Two proposed lower bounds for one electron and charges 2 and 3/4 at R = 0.55

In atomic units and in the continuum, h = −∇²/2 − 2/r₁ − 3/(4r₂), with the centres fixed 0.55 apart. E is its lowest level.
Test these claims.
(a) Give the centres 2/3 and 1/3 of the kinetic energy: E ≥ −2/(2/3) − (9/32)/(1/3).
(b) The 1s orbital of the first centre is that atom's exact ground state, so perturbing it to first order gives E ≥ −2 − (3/4)·(1 − 2.1·e^(−2.2))/0.55.

Final and intermediate bounds are rounded outwards (lower ones down, upper ones up) unless marked otherwise, with their coefficients and those of P rounded in the safe direction. Gaps come from the printed bounds.

1. A bound that holds. Put ξ = (r₁ + r₂)/0.55, η = (r₂ − r₁)/0.55, x = (1 − η)/2 and ψ = (ξ + c)^σ·e^(βη − pξ)P(x), with σ = 1.5125/(2p) − 1. Then hψ/ψ + 2p²/0.55² = (GP/P − f)/(2r₁r₂), where y = 1/(ξ + c),
f = σ[2pc + σ + 1 − 2(p(c² − 1) + cσ)y + (σ − 1)(c² − 1)y²] and GP = x(1 − x)(4(p² − β²)P + 4βP′ − P″) + (1 − 2x)((2β − 0.6875)P − P′).
By Barta's inequality, P > 0 and GP ≥ P·max f prove that h is at least −2p²/R², with R the distance between the centres. P comes from the power series, and a polynomial is nonnegative on [0, 1] if its coefficients' running sums are.
At p = 0.695, σ = 1.5125/1.39 − 1 ≈ 0.088129, and c = 0.95 gives f ≤ 0.2123 − 0.0028y + 0.0079y² ≤ 0.2130 for 0 < y ≤ 1/1.95.
With β = 0.3, P = 1 − 0.301x + 0.218x² has GP − 0.2130P = 0.0005 + 0.0023505x + 0.0289139x² + 0.3308699x³ − 0.3427178x⁴, with running sums 0.0005, 0.0028505, 0.0317644, 0.3626343, 0.0199165.
So E ≥ −2·0.695²/0.55² ≥ −3.194.

2. A trial state. Take e^(−0.66ξ)Y with Y = 1 + 0.4η + 0.1η². The volume element is (ξ² − η²)dξ dη. So for charges Z₁ and Z₂ and a decay rate w in ξ, ⟨h⟩ = 2⟨w²(ξ² − 1) + (1 − η²)Y′²/Y² − R(Z₁ + Z₂)ξ − R(Z₁ − Z₂)η⟩/(R²⟨ξ² − η²⟩), with separate averages over ξ and η. The weight e^(−1.32ξ) on ξ > 1 gives ⟨ξ⟩ = 58/33 and ⟨ξ²⟩ = 3989/1089. Also
Y² = 1 + 0.8η + 0.36η² + 0.08η³ + 0.01η⁴ and (1 − η²)Y′² = 0.16 + 0.16η − 0.12η² − 0.16η³ − 0.04η⁴.
The weight Y² has mean 1.122 on |η| < 1, and gives ⟨η⟩ = 424/1683, ⟨η²⟩ = 4271/11781 and ⟨(1 − η²)Y′²/Y²⟩ = 56/561. So
⟨h⟩ ≈ 2(0.66²·2.663 + 0.099822 − 1.5125·1.7576 − 0.6875·0.25193)/(0.55²(3.6630 − 0.36253)), and ⟨h⟩ ≤ −3.148.

3. The claims.
(a) comes to −3.844 (rounded down), and is sound. The best share for the first is 8/11, which gives −121/32.
(b) comes to −3.047 (rounded down), and is false: the trial state lies at least 0.101 below it. E is concave in the second charge, so its tangent is an upper bound.

Result: −3.194 ≤ E ≤ −3.148. Relative to the trial state's total binding, 3.148, the gaps are 1.5% (local energy) and 22.1% (claim (a)).